Masses 1, 1, 4 and 10 with charges 1, 2, 2 and 1 in a 3D trap, at coupling 0.2

In the 3D continuum (ħ = 1), with no exchange symmetry imposed,
H = p₁²/2 + p₂²/2 + p₃²/8 + p₄²/20 + r₁²/2 + r₂² + r₃² + r₄²/2 + 0.4/r₁₂ + 0.4/r₁₃ + 0.2/r₁₄ + 0.8/r₂₃ + 0.4/r₂₄ + 0.4/r₃₄.
Bound the lowest energy E.

Final and intermediate bounds are rounded outwards (lower ones down, upper ones up), with their coefficients rounded in the safe direction. Gaps come from the printed bounds.

1. No repulsion. Dropping the positive repulsion leaves independent oscillators, so E ≥ (3/2)(1 + √2 + √2/2 + √10/10) ≥ 5.156.

2. Tangents. By convexity in r², g/r ≥ 3g/(2d) − gr²/(2d³):
d = 1.7: 0.4/r₁₂ ≥ 0.3529 − 0.082r₁₂²/2
d = 1.6: 0.4/r₁₃ ≥ 0.375 − 0.098r₁₃²/2
d = 1.6: 0.2/r₁₄ ≥ 0.1875 − 0.049r₁₄²/2
d = 1.4: 0.8/r₂₃ ≥ 0.8571 − 0.292r₂₃²/2
d = 1.4: 0.4/r₂₄ ≥ 0.4285 − 0.146r₂₄²/2
d = 1.2: 0.4/r₃₄ ≥ 0.5 − 0.232r₃₄²/2
The potential is then at least 2.701 + Σ Kᵢⱼrᵢ·rⱼ/2, with K = [0.771, 0.082, 0.098, 0.049; 0.082, 1.48, 0.292, 0.146; 0.098, 0.292, 1.378, 0.232; 0.049, 0.146, 0.232, 0.573].

3. A sum of squares. For symmetric B and the mass matrix M, Σ ‖(∇ⱼ + (Br)ⱼ)ψ‖²/(2mⱼ) ≥ 0 says that the kinetic energy plus r·BM⁻¹Br/2 is at least (3/2)Σ Bᵢᵢ/mᵢ. B = [0.87, 0.04, 0.06, 0.04; 0.04, 1.2, 0.16, 0.09; 0.06, 0.16, 2.3, 0.27; 0.04, 0.09, 0.27, 2.29] leaves
K − BM⁻¹B = [0.01144, −0.00356, 0.00382, −0.00261; −0.00356, 0.03119, 0.00317, 0.00499; 0.00382, 0.00317, 0.01901, −0.00188; −0.00261, 0.00499, −0.00188, 0.020665],
which is diagonally dominant, hence nonnegative. Dropping it, E ≥ 2.701 + (3/2)(0.87 + 1.2 + 2.3/4 + 2.29/10) = 7.012.

4. A Gaussian trial state. In exp(−r·Cr/20), ⟨pᵢ²⟩ = 0.15Cᵢᵢ, and each Cartesian component has the covariance 5C⁻¹. A component of rᵢⱼ has the variance σ² = 5(C⁻¹ᵢᵢ + C⁻¹ⱼⱼ − 2C⁻¹ᵢⱼ), and ⟨1/rᵢⱼ⟩ = √(2/π)/σ. Take C = [8, 0, 1, 1; 0, 12, 2, 1; 1, 2, 22, 3; 1, 1, 3, 21], whose leading minors are 8, 96, 2068, 42293, with C⁻¹ = [5342, 55, −217, −226; 55, 3587, −311, −129; −217, −311, 1996, −260; −226, −129, −260, 2068]/42293.
Kinetic energy: 0.075(8 + 12 + 22/4 + 21/10) = 2.07
Trap: (15/2)(5342 + 2·3587 + 2·1996 + 2068)/42293 ≤ 3.2942
Repulsion: √(16917.2/π)·(0.4/√8819 + 0.4/√7772 + 0.2/√7862 + 0.8/√6205 + 0.4/√5913 + 0.4/√4584) ≤ 2.3716
So E ≤ 2.07 + 3.2942 + 2.3716 ≤ 7.736.

Result: 7.012 ≤ E ≤ 7.736. The gap is 28.1% of the trial energy's rise above step 1, 2.58.

Second case. With no exchange symmetry imposed,
H = p₁²/2 + p₂²/2 + p₃²/8 + p₄²/20 + r₁²/2 + r₂² + r₃² + r₄²/2 + 1/r₁₂ + 1/r₁₃ + 0.5/r₁₄ + 2/r₂₃ + 1/r₂₄ + 1/r₃₄.

1. No repulsion. As in the last case.

2. Tangents. By convexity in r², g/r ≥ 3g/(2d) − gr²/(2d³):
d = 2: 1/r₁₂ ≥ 0.75 − 0.125r₁₂²/2
d = 1.8: 1/r₁₃ ≥ 0.8333 − 0.172r₁₃²/2
d = 2: 0.5/r₁₄ ≥ 0.375 − 0.063r₁₄²/2
d = 1.6: 2/r₂₃ ≥ 1.875 − 0.489r₂₃²/2
d = 1.6: 1/r₂₄ ≥ 0.9375 − 0.245r₂₄²/2
d = 1.5: 1/r₃₄ ≥ 1 − 0.297r₃₄²/2
The potential is then at least 5.7708 + Σ Kᵢⱼrᵢ·rⱼ/2, with K = [0.64, 0.125, 0.172, 0.063; 0.125, 1.141, 0.489, 0.245; 0.172, 0.489, 1.042, 0.297; 0.063, 0.245, 0.297, 0.395].

3. A sum of squares. B = [0.78, 0.06, 0.12, 0.04; 0.06, 1.04, 0.31, 0.18; 0.12, 0.31, 1.9, 0.36; 0.04, 0.18, 0.36, 1.77] leaves
K − BM⁻¹B = [0.02424, 0.00578, 0.00136, 0.00312; 0.00578, 0.028535, 0.00567, −0.00436; 0.00136, 0.00567, 0.01604, 0.00168; 0.00312, −0.00436, 0.00168, 0.01531],
which is diagonally dominant, hence nonnegative. Dropping it, E ≥ 5.7708 + (3/2)(0.78 + 1.04 + 1.9/4 + 1.77/10) ≥ 9.478.

4. A Gaussian trial state. Take C = [7, 1, 2, 1; 1, 10, 3, 2; 2, 3, 18, 4; 1, 2, 4, 14], whose leading minors are 7, 69, 1151, 14839, with C⁻¹ = [2210, −144, −204, −79; −144, 1594, −215, −156; −204, −215, 932, −221; −79, −156, −221, 1151]/14839.
Kinetic energy: 0.075(7 + 10 + 18/4 + 14/10) = 1.7175
Trap: (15/2)(2210 + 2·1594 + 2·932 + 1151)/14839 ≤ 4.2522
Repulsion: √(5935.6/π)·(1/√4092 + 1/√3550 + 0.5/√3519 + 2/√2956 + 1/√3057 + 1/√2525) ≤ 5.0256
So E ≤ 1.7175 + 4.2522 + 5.0256 ≤ 10.996.

Result: 9.478 ≤ E ≤ 10.996. The gap is 26.0% of the trial energy's rise above step 1, 5.84.

Third case. With no exchange symmetry imposed,
H = p₁²/2 + p₂²/2 + p₃²/8 + p₄²/20 + r₁²/2 + r₂² + r₃² + r₄²/2 + 2/r₁₂ + 2/r₁₃ + 1/r₁₄ + 4/r₂₃ + 2/r₂₄ + 2/r₃₄.

1. No repulsion. Dropping the positive repulsion leaves independent oscillators, so E ≥ (3/2)(1 + √2 + √2/2 + √10/10) ≥ 5.15.

2. Tangents. By convexity in r², g/r ≥ 3g/(2d) − gr²/(2d³):
d = 2.2: 2/r₁₂ ≥ 1.363 − 0.188r₁₂²/2
d = 2: 2/r₁₃ ≥ 1.5 − 0.25r₁₃²/2
d = 2.02: 1/r₁₄ ≥ 0.742 − 0.122r₁₄²/2
d = 2: 4/r₂₃ ≥ 3 − 0.5r₂₃²/2
d = 2: 2/r₂₄ ≥ 1.5 − 0.25r₂₄²/2
d = 1.8: 2/r₃₄ ≥ 1.666 − 0.343r₃₄²/2
The potential is then at least 9.771 + Σ Kᵢⱼrᵢ·rⱼ/2, with K = [0.44, 0.188, 0.25, 0.122; 0.188, 1.062, 0.5, 0.25; 0.25, 0.5, 0.907, 0.343; 0.122, 0.25, 0.343, 0.285].

3. A sum of squares. B = [0.64, 0.1, 0.2, 0.1; 0.1, 1, 0.33, 0.18; 0.2, 0.33, 1.7, 0.48; 0.1, 0.18, 0.48, 1.31] leaves
K − BM⁻¹B = [0.0094, 0.0057, −0.0008, 0.0029; 0.0057, 0.021535, 0.00111, −0.00318; −0.0008, 0.00111, 0.01256, −0.00328; 0.0029, −0.00318, −0.00328, 0.01339],
which is diagonally dominant, hence nonnegative. Dropping it, E ≥ 9.771 + (3/2)(0.64 + 1 + 1.7/4 + 1.31/10) ≥ 13.06.

4. A Gaussian trial state. Take C = [6, 1, 2, 1; 1, 9, 5, 2; 2, 5, 15, 4; 1, 2, 4, 12], whose leading minors are 6, 53, 629, 6818, with C⁻¹ = [1196, −50, −130, −48; −50, 937, −291, −55; −130, −291, 607, −143; −48, −55, −143, 629]/6818.
Kinetic energy: 0.075(6 + 9 + 15/4 + 12/10) ≤ 1.497
Trap: (15/2)(1196 + 2·937 + 2·607 + 629)/6818 ≤ 5.405
Repulsion: √(2727.2/π)·(2/√2233 + 2/√2063 + 1/√1921 + 4/√2126 + 2/√1676 + 2/√1522) ≤ 8.723
So E ≤ 1.497 + 5.405 + 8.723 = 125/8 ≤ 15.63.

Result: 13.06 ≤ E ≤ 15.63. The gap is 24.5% of the trial energy's rise above step 1, 10.48.